Frustrating spins 1 on a tetrahedron with a dangling site on each vertex

All 8 sites have spin s = 1. H = Σ J Sᵢ·Sⱼ over 10 bonds:
J = 3 on 1–5, 2–6, 3–7, 4–8
J = 1 on 1–2, 1–3, 1–4
J = x on 2–3, 2–4, 3–4
As x rises from 0, bound the first point x* at which the ground state's total spin changes.

Bounds are rounded outwards (lower ones down, upper ones up), and the intercepts and slopes of the states' lines are rounded up.

Write H = A + xB. For x ≤ 0, Lieb–Mattis applies to the sublattices {1,6,7,8} and {2,3,4,5}, of spins 4×1 = 4 and 4×1 = 4, so S = 0. Let E be the lowest energy with S = 0, and F that of the other 8 sectors. Certified diagonalization (<0.1 s) gives, at x = 0:
S | multiplets | energy ≥ | slope ⟨B⟩ ≤
0 | 91 | −24.698 | 0.424
1 | 232 | −22.793 | 1.158
2 | 280 | −20.091 | 1.836
3 | 238 | −16.941 | 1.686
The 5 sectors left out have energy ≥ −12.569.

Split B into solvable pieces, with S(…) summing spins:
  0.5 S(2,3,4)² ≥ 0
Subtract the squares' s(s+1) terms, 1.5×2 = 3. So B ≥ −3. By Weyl, F ≥ −22.793 − 3x while E's state at x = 0 gives E ≤ −24.697 + 0.424x, so x* ≥ 1.904/3.424 ≥ 0.556.

E and F are concave, so they lie above their chords and below their states' lines ⟨A⟩ + x⟨B⟩. The spin holds while one of E's lines is under F's chords, and has changed once one of F's lines is under E's chords.
x = 2: E ≥ −26.069 with line −23.303 − 1.382x, and F ≥ −23.861 (S = 1) with line −20.627 − 1.616x.
  [0, 2] is safe: at worst, where two of E's lines meet at 1.394/1.806, −24.369 < −23.206.

So S = 0 for every x up to 2, and x* is larger, if it exists. Classical spins start to cant near 0.333. Further diagonalization finds a ground state with S = 0 at x = 3, 5 and 10.